Building a superpotential for the attractive Hellmann potential, one function at a time

In the continuum in three dimensions, H = −½∇² + V(r) in atomic units, with V(r) = −(1 + 0.5e^(−r))/r. Bound the lowest level E with ℓ = 0 and with ℓ = 1 by factorizing H. Errors are relative to the binding energy.

Bounds are rounded outwards (lower ones down, upper ones up). Errors come from the printed numbers, unless stated otherwise.

For ℓ = 0 and any φ(r), let A = d/dr − 1/r + φ. On reduced radial functions H = ½A†A + L, where L = V + ½(φ′ + 2φ/r − φ²), so E ≥ inf L (Barta), as A†A ≥ 0. If the solution of Au = 0 has a finite norm and energy, it gives the upper bound ⟨L⟩. Maximizing inf L is a convex problem. Of 27 candidate terms, each step adds the one that does best and can be rounded and proved in interval arithmetic, with near ties going to the shorter formula. A few of the others, picked by rank, are compared with it, using unrounded and uncertified optima. The tables give each step's bounds, L at a few radii, and the time to round and prove the lower bound. Errors are measured from the middle of the node count's interval.

1. Alone, 1/(5 + r) leaves an error of 11%. Using e^(−0.2r) instead would make it 1.2 times as large, and using a constant instead would make it 3.7 times as large. With φ = 8/(5 + r), L = −1/r + 8/(r(5 + r)) − 36/(5 + r)² − 0.5e^(−r)/r ≥ −0.892, tightest at r ≈ 0.58. Here u = r (5 + r)⁻⁸.
2. Adding r/(25 + r²) removes 97% of the error. That gain would be 99% as large with r e^(−0.04r²), 87% with e^(−0.5r) and under 1% with 1/r. With φ = 7.54/(5 + r) + 4.06r/(25 + r²), L = −1/r + 7.54/(r(5 + r)) + 6.09/(25 + r²) − 32.1958/(5 + r)² − 30.6124r/((5 + r)(25 + r²)) − 0.5e^(−r)/r − 12.3018r²/(25 + r²)² ≥ −0.8031, tightest at r ≈ 0.50 and 1.7. Here u = r (25 + r²)^(−2.03) (5 + r)^(−7.54).
3. Adding r/√(0.25 + r²) removes 47% of the error. That gain would be 97% as large with r e^(−2r), 74% with r/(0.25 + r²) and under 1% with 1/r. With φ = 7.501/(5 + r) + 3.94r/(25 + r²) + 0.0106r/√(0.25 + r²), φ′ = −7.501/(5 + r)² − 3.94(5 + r)(r − 5)/(25 + r²)² + 0.0212/(1 + 4r²)^(3/2) and L ≥ −0.802, tightest at r ≈ 0.59 and 1.5.
4. Adding r e^(−0.04r²) removes 45% of the error. That gain would be 87% as large with r/√(25 + r²). With φ = 7.5014/(5 + r) + 9r/(25 + r²) + 0.0096r/√(0.25 + r²) − 0.20085r e^(−0.04r²), φ′ = −7.5014/(5 + r)² − 9(5 + r)(r − 5)/(25 + r²)² + 0.0192/(1 + 4r²)^(3/2) + 0.008034(2r² − 25)e^(−0.04r²) and L ≥ −0.80143, tightest at r ≈ 0.11, 0.52 and 1.5.

A validated node count gives −0.80074248 < E < −0.80074247.
step | lower | error | upper | error | L(0.1) | L(0.47) | L(0.95) | L(1.7) | L(3) | time
1 | −0.892 | 11% | −0.788 | 1.6% | −0.222 | −0.884 | −0.858 | −0.742 | −0.571 | 10 ms
2 | −0.8031 | 0.29% | −0.800697 | 0.0057% | −0.7584 | −0.8029 | −0.8018 | −0.8030 | −0.7848 | 30 ms
3 | −0.802 | 0.16% | −0.800683 | 0.0074% | −0.8015 | −0.8019 | −0.8018 | −0.8018 | −0.7805 | 0.1 s
4 | −0.80143 | 0.086% | −0.8007351 | 0.00092% | −0.80136 | −0.80141 | −0.80114 | −0.80127 | −0.7896 | 0.1 s

Refitting without one term multiplies the final unrounded error by ∞ (1/(5 + r)), 2.4 (r/(25 + r²)), 2.5 (r/√(0.25 + r²)) and 1.8 (r e^(−0.04r²)). At step 2 the dual optimum (uncertified), the lowest-energy distribution that these terms can't rule out, puts probabilities 0.525 and 0.475 at r ≈ 0.458 and 1.76. Its ⟨r⟩ ≈ 1.08 and ⟨V⟩ ≈ −1.80 compare with the true 1.08 and −1.80.

For ℓ = 1, L = V + ½(φ′ + 4φ/r − φ²).

1. Alone, e^(−0.05r) leaves an error of 14%. Using 1/(20 + r) instead would make it about the same, and using 1/√r instead would make it 2.2 times as large. With φ = 0.75e^(−0.05r), L = −1/r + 1.5e^(−0.05r)/r − 0.01875e^(−0.05r) − 0.28125e^(−0.1r) − 0.5e^(−r)/r ≥ −0.153, tightest at r ≈ 5.0.
2. Adding r e^(−0.5r) removes 82% of the error. That gain would be 93% as large with r/(4 + r²). With φ = 0.76e^(−0.05r) − 0.126r e^(−0.5r), L = −1/r + 1.52e^(−0.05r)/r − 0.019e^(−0.05r) − 0.2888e^(−0.1r) − 0.315e^(−0.5r) + 0.0315r e^(−0.5r) + 0.09576r e^(−0.55r) − 0.5e^(−r)/r − 0.007938r²e^(−r) ≥ −0.1378, tightest at r ≈ 5.5.
3. Adding r e^(−0.04r²) removes 56% of the error. That gain would be 71% as large with r e^(−r). With φ = 0.78e^(−0.05r) − 0.12r e^(−0.5r) − 0.0115r e^(−0.04r²), φ′ = −0.039e^(−0.05r) + 0.06(r − 2)e^(−0.5r) + 0.00046(2r² − 25)e^(−0.04r²) and L ≥ −0.1359, tightest at r ≈ 2.3 and 5.5.

A validated node count gives −0.13440 < E < −0.13439.
step | lower | error | upper | error | L(0.9) | L(2.5) | L(4.2) | L(6.7) | L(10) | time
1 | −0.153 | 14% | u ∉ L² | – | −0.019 | −0.123 | −0.150 | −0.147 | −0.124 | 10 ms
2 | −0.1378 | 2.5% | u ∉ L² | – | −0.1374 | −0.1328 | −0.1362 | −0.1364 | −0.1217 | 30 ms
3 | −0.1359 | 1.1% | u ∉ L² | – | −0.1224 | −0.1358 | −0.1355 | −0.1352 | −0.1240 | 60 ms

At step 3 the dual optimum (uncertified), the lowest-energy distribution that these terms can't rule out, puts probabilities 0.396 and 0.604 at r ≈ 2.32 and 5.49. Its ⟨r⟩ ≈ 4.23 and ⟨V⟩ ≈ −0.289 compare with the true 4.57 and −0.289.